Density-matrix bounds for phosphirane (C₂H₅P) as the C1–C2 bond stretches, (6e, 6o)

The model geometry is Cs, with these bond lengths in Å: C1–C2 1.49; each C–P 1.86; C1–H1, C2–H4 1.09; C1–H2, C2–H3 1.09; P–H5 1.43. Angles: H1–C1–C2 118°, H2–C1–C2 118°, H5–P–C1 95°. Dihedrals: P–C1–C2–H3 −107°, H1–C1–C2–P −110°, H5–P–C1–C2 about −92°. From there C1–C2 is set to r = 1.4, 1.49, 1.6, 1.8, 1.9, 2.1 and 2.3 Å, with the other exactly given coordinates fixed. At each point H is the Coulomb Hamiltonian of 6 electrons in the 6 natural orbitals of a ¹A′ CASSCF/cc-pVDZ solution, with 13 inner orbitals (9 a′, 4 a″) kept full. This finite model is defined by its integrals in double precision, and its lower bounds say nothing about the continuum.

Orbitals at 1.49 Å (Cs labels; main atomic weights):
1 (a′): σ(C–C, C–H); C 2p 46%, H2/H3 1s 29%
2 (a″): σ(C1–H2, C2–H3); H2/H3 1s 46%, C 2p 39%
3 (a′): σ(C1–C2); C 2p 85%, H2/H3 1s 12%
4 (a″): σ*(C1–C2); C 2p 44%, C 2s 35%
5 (a′): σ*(C1–H2, C2–H3); H2/H3 1s 55%, C 2p 25%
6 (a″): σ*(C–C, C–H); C 2p 59%, H2/H3 1s 35%

E(r) is H's lowest singlet eigenvalue, in millihartree (mEh) from −419.351 hartree. The correlation energy will mean its depth below the restricted Hartree–Fock solution of H that is reached from Φ, the closed-shell determinant of these orbitals with most weight in that state. How do the lower bounds hold up along this path, and do MP2 or coupled cluster fall below them?

Energy bounds are rounded outwards (lower ones down, upper ones up), and MP2, CCSD and CCSD(T) energies towards E. The bounds' gaps, and the percentages that follow, come from the printed numbers.

⟨H⟩ is linear in the one- and two-electron density matrices (the moments), so its minimum under conditions that every state obeys is a lower bound, here certified in interval arithmetic. The minimizing moments are called the optimum. With annihilators a, occupations n = a†a and their total N, ⟨B†B⟩ ≥ 0 for any linear combination B of monomials aa (D), a†a† (Q) or a†a (G). For aaa (T1) or a†aa (T2), the three-electron terms cancel in ⟨B†B + BB†⟩ ≥ 0. The moments are spin-invariant, and obey the sum rules ⟨X(N − 6)⟩ = ⟨XS_z⟩ = 0 for X = 1 or a†a.

Full CI gives the trial state Ψ (¹A′), which is numerically exact, so the gaps below are the lower bounds' own slack.
r | natural occupations | weight of Φ | correlation energy | E ≤
1.4 Å | 1.99 1.98 1.98 0.02 0.02 0.01 | 0.97 | 49.4 | −43.616
1.49 Å | 1.98 1.98 1.98 0.02 0.02 0.02 | 0.97 | 51.7 | −51.344
1.6 Å | 1.98 1.98 1.97 0.03 0.02 0.02 | 0.97 | 55.0 | −48.926
1.8 Å | 1.98 1.98 1.95 0.05 0.02 0.02 | 0.96 | 62.1 | −29.325
1.9 Å | 1.98 1.98 1.93 0.07 0.02 0.02 | 0.95 | 66.4 | −17.343
2.1 Å | 1.98 1.98 1.87 0.13 0.02 0.02 | 0.92 | 77.2 | 4.723
2.3 Å | 1.98 1.98 1.78 0.22 0.02 0.02 | 0.87 | 91.7 | 20.885

Lower bounds, with each gap as a share of the correlation energy:
r | DQ | DQG | DQG+T1 | DQG+T1+T2
1.4 Å | −127.2 (169%) | −46.05 (4.9%) | −43.895 (0.56%) | −43.649 (0.067%)
1.49 Å | −138.6 (169%) | −53.80 (4.8%) | −51.642 (0.58%) | −51.384 (0.077%)
1.6 Å | −139.8 (165%) | −51.44 (4.6%) | −49.263 (0.61%) | −48.975 (0.089%)
1.8 Å | −126.0 (156%) | −32.10 (4.5%) | −29.755 (0.69%) | −29.386 (0.098%)
1.9 Å | −118.5 (152%) | −20.33 (4.5%) | −17.821 (0.72%) | −17.406 (0.095%)
2.1 Å | −173.0 (230%) | 1.31 (4.4%) | 4.176 (0.71%) | 4.663 (0.078%)
2.3 Å | −259 (305%) | 17.20 (4.0%) | 20.347 (0.59%) | 20.839 (0.050%)
mean seconds | 0.06 | 0.1 | 0.2 | 0.9

Next is the DQG optimum, uncertified. An eigenvalue is the least value of a condition's mean square over B with coefficients of norm 1 (– if above −10⁻⁵).
r | DQG gap | largest difference from Ψ's occupations | T1 eigenvalue | T2 eigenvalue | gap closed by T1
1.4 Å | 2.434 | 0.0020 | −0.0021 | −0.0033 | 89%
1.49 Å | 2.456 | 0.0021 | −0.0023 | −0.0035 | 88%
1.6 Å | 2.514 | 0.0015 | −0.0024 | −0.0038 | 87%
1.8 Å | 2.775 | 0.0023 | −0.0025 | −0.0046 | 85%
1.9 Å | 2.987 | 0.0029 | −0.0027 | −0.0051 | 84%
2.1 Å | 3.413 | 0.0032 | −0.0033 | −0.0058 | 84%
2.3 Å | 3.685 | 0.0026 | −0.0036 | −0.0063 | 85%

At 1.49 Å, Ψ has the leading weights |222000⟩ 0.973, |112110⟩ 0.0035, |211011⟩ 0.0030 (digits are occupations of that point's natural orbitals, in order). The DQG optimum violates T1, for example on orbitals 1 [σ(C–C, C–H)], 2 [σ(C1–H2, C2–H3)], 3 [σ(C1–C2)] and 4 [σ*(C1–C2)]. Take B₁ = a₄↑a₃↑a₂↑ and B₂ = a₄↑a₂↑a₁↑ (braces are anticommutators).
rounded mean of | Ψ | DQG
{B₁†, B₁} = n₂↑n₃↑n₄↑ + (1−n₂↑)(1−n₃↑)(1−n₄↑) = 1 − n₂↑ − n₃↑ − n₄↑ + n₂↑n₃↑ + n₂↑n₄↑ + n₃↑n₄↑ | 0.0041 | 0.0039
{B₂†, B₂} = n₁↑n₂↑n₄↑ + (1−n₁↑)(1−n₂↑)(1−n₄↑) | 0.0036 | 0.0013
{B₁†, B₂} = −[n₂↑n₄↑ − (1−n₂↑)(1−n₄↑)]a†₃↑a₁↑ = (1 − n₂↑ − n₄↑)a†₃↑a₁↑ | 0.0029 | 0.0036
In the last column the cross term's size exceeds the Cauchy–Schwarz limit √(0.0039×0.0013) = 0.0023. For B = B₁ − B₂, ⟨B†B + BB†⟩ = 0.0039 + 0.0013 − 2×0.0036 = −0.0020, against 0.0019 in Ψ. Alone, this 2×2 block gives E ≥ −53.74, closing 2.4% of the gap.

That optimum also violates T2, for example on orbitals 3 [σ(C1–C2)], 4 [σ*(C1–C2)] and 6 [σ*(C–C, C–H)]. Take B₁ = a†₄↓a₆↑a₃↑ and B₂ = a†₄↓a₄↑a₃↑.
rounded mean of | Ψ | DQG
{B₁†, B₁} = n₃↑(1−n₄↓)n₆↑ + (1−n₃↑)n₄↓(1−n₆↑) = n₄↓ − n₃↑n₄↓ + n₃↑n₆↑ − n₄↓n₆↑ | 0.0056 | 0.0040
{B₂†, B₂} = n₃↑n₄↑(1−n₄↓) + (1−n₃↑)(1−n₄↑)n₄↓ | 0.0049 | 0.0033
{B₁†, B₂} = [n₃↑(1−n₄↓) − (1−n₃↑)n₄↓]a†₆↑a₄↑ = (n₃↑ − n₄↓)a†₆↑a₄↑ | −0.0047 | −0.0044
In the last column the cross term's size exceeds the Cauchy–Schwarz limit √(0.0040×0.0033) = 0.0036. For B = B₁ + B₂, ⟨B†B + BB†⟩ = 0.0040 + 0.0033 − 2×0.0044 = −0.0015, against 0.0011 in Ψ. Alone, this 2×2 block gives E ≥ −53.74, closing 2.4% of the gap.

At 2.3 Å, where the DQG gap is largest in mEh, Ψ has the leading weights |222000⟩ 0.871, |220200⟩ 0.108, |112011⟩ 0.0071. The DQG optimum violates T2, for example on orbitals 2 [σ(C1–H2, C2–H3)], 3 [σ(C1–C2)], 4 [σ*(C1–C2)] and 5 [σ*(C1–H2, C2–H3)]. Take B₁ = a†₅↓a₄↑a₂↑ and B₂ = a†₄↓a₄↑a₃↑.
rounded mean of | Ψ | DQG
{B₁†, B₁} = n₂↑n₄↑(1−n₅↓) + (1−n₂↑)(1−n₄↑)n₅↓ = n₅↓ + n₂↑n₄↑ − n₂↑n₅↓ − n₄↑n₅↓ | 0.1131 | 0.1129
{B₂†, B₂} = n₃↑n₄↑(1−n₄↓) + (1−n₃↑)(1−n₄↑)n₄↓ | 0.0016 | 0.0004
{B₁†, B₂} = −[n₄↑ + (1−n₄↑)]a†₂↑a†₄↓a₅↓a₃↑ = −a†₂↑a†₄↓a₅↓a₃↑ | 0.0078 | 0.0136
In the last column the cross term's size exceeds the Cauchy–Schwarz limit √(0.1129×0.0004) = 0.0067. For B = B₁ − 6B₂, ⟨B†B + BB†⟩ = 0.1129 + 36×0.0004 − 12×0.0136 = −0.0359, against 0.0771 in Ψ. Alone, this 2×2 block gives E ≥ 17.28, closing 2.2% of the gap.

That optimum also violates T1, for example on orbitals 1 [σ(C1–H2, C2–H3)], 3 [σ(C1–C2)], 4 [σ*(C1–C2)] and 6 [σ*(C1–H2, C2–H3)]. Take B₁ = a₄↓a₄↑a₁↑ and B₂ = a₆↓a₄↑a₃↑.
rounded mean of | Ψ | DQG
{B₁†, B₁} = n₁↑n₄↑n₄↓ + (1−n₁↑)(1−n₄↑)(1−n₄↓) = 1 − n₁↑ − n₄↑ − n₄↓ + n₁↑n₄↑ + n₁↑n₄↓ + n₄↑n₄↓ | 0.1161 | 0.1147
{B₂†, B₂} = n₃↑n₄↑n₆↓ + (1−n₃↑)(1−n₄↑)(1−n₆↓) | 0.0012 | −0.0001
{B₁†, B₂} = [n₄↑ + (1−n₄↑)]a†₁↑a†₄↓a₆↓a₃↑ = a†₁↑a†₄↓a₆↓a₃↑ | 0.0076 | 0.0111
The last column's −0.0001 for B₂ is already impossible, and the cross term makes it worse. For B = B₁ − 7B₂, ⟨B†B + BB†⟩ = 0.1147 − 49×0.0001 − 14×0.0111 = −0.0456, against 0.0685 in Ψ. Alone, this 2×2 block gives E ≥ 17.25, closing 1.4% of the gap.

MP2, CCSD (iterated from the CISD amplitudes) and CCSD(T) are floating-point values for the same H, on the restricted Hartree–Fock solution that Φ relaxes to.
r | HOMO–LUMO gap (hartree) | MP2 | CCSD | CCSD(T)
1.4 Å | 1.24 | −29.0 | −43.558 | −43.595
1.49 Å | 1.23 | −35.9 | −51.272 | −51.317
1.6 Å | 1.08 | −32.2 | −48.832 | −48.889
1.8 Å | 0.83 | −9.4 | −29.176 | −29.264
1.9 Å | 0.73 | 4.7 | −17.159 | −17.267
2.1 Å | 0.56 | 32.8 | 4.98 | 4.829
2.3 Å | 0.44 | 57.6 | 21.19 | 20.999
All the values shown lie above the upper bounds, and so above E.

One point's lower bound and another's upper bound enclose E(2.3 Å) − E(1.49 Å), which the trial energies put at 72.229.
conditions | at least | at most | width over that
DQG | 17.20 − (−51.344) = 68.544 | 20.885 − (−53.80) = 74.685 | 8.5%
DQG+T1 | 20.347 − (−51.344) = 71.691 | 20.885 − (−51.642) = 72.527 | 1.2%
DQG+T1+T2 | 20.839 − (−51.344) = 72.183 | 20.885 − (−51.384) = 72.269 | 0.12%
DQG+T1 proves that 1.49 Å is the lowest of these points in this orbital space, whereas DQG cannot rule out 1.6 Å.